Delsarte–Yudin bounds for 63 particles on the sphere S³ with the Yukawa repulsion exp(−3r)/r

N = 63 classical particles lie on the unit sphere in ℝ⁴, and r is the chord between two. The energy E sums exp(−3r)/r over all 1953 pairs, and E₀ is its minimum.

Bounds are rounded outwards (lower ones down, upper ones up). Gaps come from the printed bounds, and shares of the gap are rounded so that they add up.

Write exp(−3r)/r as f(t), with t = x·y = 1 − r²/2. The zonal polynomials of S³ are P₁ = t, P₂ = (4t² − 1)/3, P₃ = 2t³ − t, P₄ = (16t⁴ − 12t² + 1)/5, P₅ = (16t⁵ − 16t³ + 3t)/3, P₆ = (64t⁶ − 80t⁴ + 24t² − 1)/7, … By the addition theorem, each structure factor S_k = 1 + (2/63) Σ_pairs P_k(t) is a sum of squares. For h = Σ c_k P_k,
E = 1984.5 c₀ − 31.5 h(1) + Σ_pairs (f − h) + 31.5 Σ_(k≥1) c_k S_k,
so E₀ ≥ 1984.5 c₀ − 31.5 h(1) if h ≤ f and c₁, c₂, … ≥ 0.

Where should h touch f? The uniform moments are ⟨t^j⟩ = 0, 1/4, 0, 1/8, 0, 5/64, 0, 7/128, 0, … If S₁ to S_m vanished, a particle's 62 partners would have Σ t^j = 63⟨t^j⟩ − 1 = −1, 59/4, −1, 55/8, −1, 251/64, −1, 313/128, −1, … up to j = m. Rule m, the Gauss or Radau quadrature for these sums, puts w partners at each root t of a polynomial. As f's derivatives are nonnegative, its Hermite interpolant there is an h ≤ f. Each has c_k ≥ 0, and proves E₀ ≥ 31.5 Σ w f. The last column is the rule's own 1 + Σ w P_(m+1)(t), which no real configuration can make negative. All entries are calculated from the unrounded t and w.
m | polynomial | t (w) | f(t) | lower bound | S_(m+1)
1 | 62t + 1 | −0.016 (62) | 0.009742 | 19.0 | −20
2 | (t + 1)(244t − 55) | −1 (12.22), 0.225 (49.78) | 0.001239, 0.01920 | 30.5 | −21
3 | 232t² + 12t − 55 | −0.513 (30.38), 0.462 (31.62) | 0.003110, 0.04287 | 45.6 | −11
4 | (t + 1)(330t² − 86t − 55) | −1 (4.28), −0.298 (33.82), 0.559 (23.91) | 0.001239, 0.004936, 0.06359 | 53.3 | −11
5 | 98t³ + 12t² − 45t − 2 | −0.720 (14.75), −0.044 (30.19), 0.642 (17.06) | 0.002065, 0.009065, 0.09341 | 59.78 | −6.1
6 | (t + 1)(688t³ − 138t² − 258t + 23) | −1 (1.91), −0.566 (19.29), 0.087 (26.83), 0.680 (13.97) | 0.001239, 0.002794, 0.01284, 0.1133 | 62.48 | −5.3
7 | 528t⁴ + 160t³ − 336t² − 60t + 23 | −0.829 (7.44), −0.377 (20.25), 0.198 (22.45), 0.705 (11.85) | 0.001685, 0.004151, 0.01767, 0.1296 | 63.944 | −1.7
8 | (t + 1)(1840t⁴ + 224t³ − 1104t² − 84t + 69) | −1 (0.76), −0.751 (9.41), −0.308 (19.54), 0.228 (20.89), 0.710 (11.39) | 0.001239, 0.001948, 0.004826, 0.01936, 0.1333 | 64.180 | 2.3
At m = 9, 128t⁵ + 240t⁴ − 32t³ − 144t² − 12t + 9 has a root outside (−1, 1). Rule 8 has S₁₀ = 7.5, S₁₁ = −2.2, S₁₂ = −1.6, S₁₃ = 0.99, S₁₄ = 1.4.

For an explicit h of degree 5, round the nodes to −0.7, −0.7, 0, 0, 0.6, 0.6 (doubled where h is tangent). Calculated unrounded and shown to 5 decimals, f's divided differences are
order 0: 0.00215, 0.00215, 0.01016, 0.01016, 0.0764, 0.0764
order 1: 0.00412, 0.01145, 0.02663, 0.11041, 0.35178
order 2: 0.01046, 0.0217, 0.13962, 0.40228
order 3: 0.01605, 0.09071, 0.43777
order 4: 0.05743, 0.26697
order 5: 0.16118
h = 0.00215 + 0.00412(t + 0.7) + 0.01046(t + 0.7)² + 0.01605(t + 0.7)²t + 0.05743(t + 0.7)²t² + 0.16118(t + 0.7)²t²(t − 0.6)
= 0.01016 + 0.02663t + 0.01368t² + 0.04004t³ + 0.18638t⁴ + 0.16118t⁵
= 0.03688 + 0.09702 P₁ + 0.1151 P₂ + 0.10061 P₃ + 0.05824 P₄ + 0.03022 P₅.
Here f − h = (t + 0.7)²t²(t − 0.6)² f⁽⁶⁾(ξ)/720 ≥ 0, h(1) = 0.4381 and E₀ ≥ 59.3.

Rule 8 violates S₁₁ ≥ 0. Linear programs go further, with h ≤ f proved in interval arithmetic.
degree | k > 8 held at S_k ≈ 0 | nearest shells t (w) with w ≥ 0.01, uncertified | lower bound | next S_k ≤ −0.002 (k ≤ 26) | seconds
11 | 11 | −0.294 (19.01), 0.232 (20.63), 0.71 (11.35) | 64.196 | S₁₂ = −3.6 | 0.05
12 | 11, 12 | −0.196 (13.33), 0.247 (19.39), 0.711 (11.22) | 64.240 | S₁₃ = −2.5 | 0.05
13 | 11, 12, 13 | −0.057 (9.55), 0.267 (17.21), 0.712 (11.09) | 64.277 | S₁₄ = −1.5 | 0.05
14 | 11, 12, 13, 14 | 0.024 (9.7), 0.284 (15.1), 0.713 (11.01) | 64.294 | S₁₈ = −0.26 | 0.05
26 | 11, 12, 13, 14, 18, 22, 23 | 0.031 (9.57), 0.285 (14.93), 0.713 (11.01) | 64.295 | – | 0.1

The best of 1000 numerical descents has, numerically, 6 kinds of site (18 + 18 + 9 + 9 + 6 + 3), with t from −0.971 to 0.752. Its verified energy gives 64.295 ≤ E₀ ≤ 64.628. Random positions average 124.59, so the correlation energy (the amount that the upper bound saves) is 59.96. Relative to the correlation energy, the gap is 76% at degree 1, 57% at 2, 32% at 3, 19% at 4, 8.1% at 5, 3.6% at 6, 1.1% at 7, 0.75% at 8, 0.72% at 11, 0.65% at 12, 0.59% at 13, 0.56% at 14 and 0.56% at 26.

Of the remaining gap of 0.333, Σ (f − h) supplies 55.5% (all shares are uncertified, and from unrounded values). Here the trial's pairs are assigned to the relaxed optimum's nearest shell in t, for the first 7 of 9:
r | partners, relaxed | partners, trial | share of gap
0.757 | 11.0 | 11.24 | 47.2%
1.196 | 14.9 | 14.95 | 7.4%
1.392 | 9.57 | 8.86 | 0.1%
1.564 | 1.03 | 4.29 | under 0.1%
1.647 | 15.0 | 9.14 | under 0.1%
1.747 | 0.56 | 5.71 | under 0.1%
1.832 | 5.58 | 2.86 | under 0.1%
The S_k supply 44.5%, with 6.3% from those that the next table leaves out. Forbidding P_k at degree 26 adds the last column to the relative gap. A 0 means zero within the solvers' tolerance.
k | c_k | relaxed S_k | trial S_k | share of gap | loss
1 | 0.121 | 0 | 0 | 0% | 98%
2 | 0.163 | 0 | 4.5×10⁻⁵ | 0.1% | 69%
6 | 0.0489 | 0 | 0.0057 | 2.7% | 7.1%
7 | 0.0210 | 0 | 0.0067 | 1.3% | 2.5%
8 | 0.00544 | 0 | 0.37 | 18.9% | 0.13%
9 | 0 | 3.7 | 4.0 | 0% | 0
10 | 0 | 3.9 | 2.4 | 0% | 0
11 | 0.00142 | 0 | 0.18 | 2.4% | 0.093%
12 | 0.00202 | 0 | 0.48 | 9.1% | 0.14%
14 | 0.000616 | 0 | 0.63 | 3.7% | 0.023%

No slack term can exceed the gap, so a ground state has every r ≥ 0.38 (by interval bounds on the last f − h; the trial's least is 0.704) and S₁ ≤ 0.333/(31.5c₁) ≤ 0.088, or |Σx| ≤ 2.4.